A strict-correlation bound on the ground state of five electrons hopping on 8 sites of a triangular lattice

A finite lattice model has five spin-½ electrons, at most two per site. Along two unit vectors at 60°, the sites are A (1,0), B (2,0), C (3,0), D (0,1), E (2,1), F (0,2), G (1,2), H (2,2):

   A B C
  D   E
   F G H

The softened Coulomb pair energy 240/(r + 1) is rounded to w = 120, 88, 80, 66 at squared distances r² = 1, 3, 4, 7. A pair on one site has w = 240. A uniform field, adding 36 per unit of the first coordinate, gives the rounded site energies v = A 36, B 72, C 108, D 0, E 72, F 0, G 36, H 72. With n_i counting the particles on site i, the Hamiltonian is Ĥ = T + Σ v_i n_i + W, where W is the total repulsion and T hops with amplitude −t = −30 along the bonds AB, AD, BC, BE, CE, DF, EG, EH, FG, GH. E₀ is its lowest eigenvalue.

Bounds are rounded outwards (lower ones down, upper ones up). Gaps come from the printed numbers.

The pair energies are
    A   B   C   D   E   F   G   H
A 240 120  80 120  88  88  80  66
B     240 120  88 120  80  88  80
C         240  66 120  66  80  88
D             240  80 120  88  66
E                 240  88 120 120
F                     240 120  80
G                         240 120
H                             240

Upper bounds. Without hopping, the best configuration (list of occupied sites) is ACDFH, with repulsion 80 + 120 + 88 + 66 + 66 + 66 + 88 + 120 + 66 + 80 = 840 and site energy 216, so E₀ ≤ 1056. A trial vector from diagonalizing 1568 states of least |S_z| gives E₀ ≤ 906.85, with ⟨n⟩ = A 0.75, B 0.37, C 0.43, D 0.96, E 0.44, F 0.88, G 0.48, H 0.70 (rounding makes them total 5.01). Gaps are relative to the 149.15 that hopping gains.

Lower bounds. For any potential u, Ĥ = (T + Σ (v_i + u_i) n_i) + (W − Σ u_i n_i). The first part describes free fermions, and is at least the sum of its lowest filled levels, which are rounded down here. The second is classical, and is at least its minimum over the 504 configurations.
1. Take u = 0. The filled levels sum to −2·45.00 − 2·10.41 + 2.86 = −107.96. The classical minimum is 840, at ACDFH. So E₀ ≥ 732.04 (gap 117%).
2. Take u = −v, which leaves bare hopping. The filled levels sum to −2·81.97 − 2·42.43 − 42.43 = −291.23. The classical minimum is 840 + 216 = 1056, at ACDFH. So E₀ ≥ 764.77 (gap 95%).
3. Take the mean field of the trial occupations, Σ_{j≠i} w_ij ⟨n_j⟩ + 120⟨n_i⟩, rounded and shifted: u = (55, 62, 0, 65, 81, 67, 81, 15). The filled levels sum to 2·20.07 + 2·46.72 + 60.22 = 193.80. The classical minimum is 922 − 290 = 632, at BDEFH. So E₀ ≥ 825.80 (gap 54%).
4. Maximize over u, which is Kohn–Sham theory with the strictly correlated functional, and round: u = (51, 57, 0, 74, 76, 70, 84, 16). The filled levels sum to 2·23.46 + 2·48.18 + 59.04 = 202.32. The classical minimum is 908 − 279 = 629, at ACDFG (tied with ACDFH, ACDGH, ADEFH, BDEFH and BDFGH). So E₀ ≥ 831.32 (gap 51%).

Before u is rounded, mixtures of the free ground states and of the classical minima share one density, A 0.65, B 0.35, C 0.34, D 1.00, E 0.45, F 0.94, G 0.49, H 0.77 (uncertified; rounding makes them total 4.99). The determinant of the filled levels is itself a trial state, with energy at most 949.6. The gap of 75.53 has two sources: the trial vector lies 30.33 above step 4's sum of levels and 45.20 above its classical minimum. Eight of the vector's likeliest configurations are
configuration | repulsion W | Σu | W − Σu above its minimum | probability
ACDFH | 840 | 211 | 0 | 0.103
ADEFH | 916 | 287 | 0 | 0.088
ABDFH | 908 | 268 | 11 | 0.049
ACDFG | 908 | 279 | 0 | 0.043
ADEFG | 992 | 355 | 8 | 0.038
ADFGH | 948 | 295 | 24 | 0.035
BDEFH | 922 | 293 | 0 | 0.031
BDFGH | 930 | 301 | 0 | 0.030

Changing the hopping, with u optimized anew and each gap relative to that hopping's gain:
t | E₀ ≥, with u = 0 | E₀ ≥, best u | E₀ ≤ | gap
2 | 875.4 | 1049.20 | 1055.22 | 772%
8 | 865.9 | 1015.47 | 1043.15 | 215%
20 | 808.0 | 918.87 | 981.61 | 84%
30 | 732.0 | 831.32 | 906.85 | 51%
80 | 270.4 | 360.36 | 454.75 | 16%
200 | −885.9 | −798.20 | −695.50 | 5.9%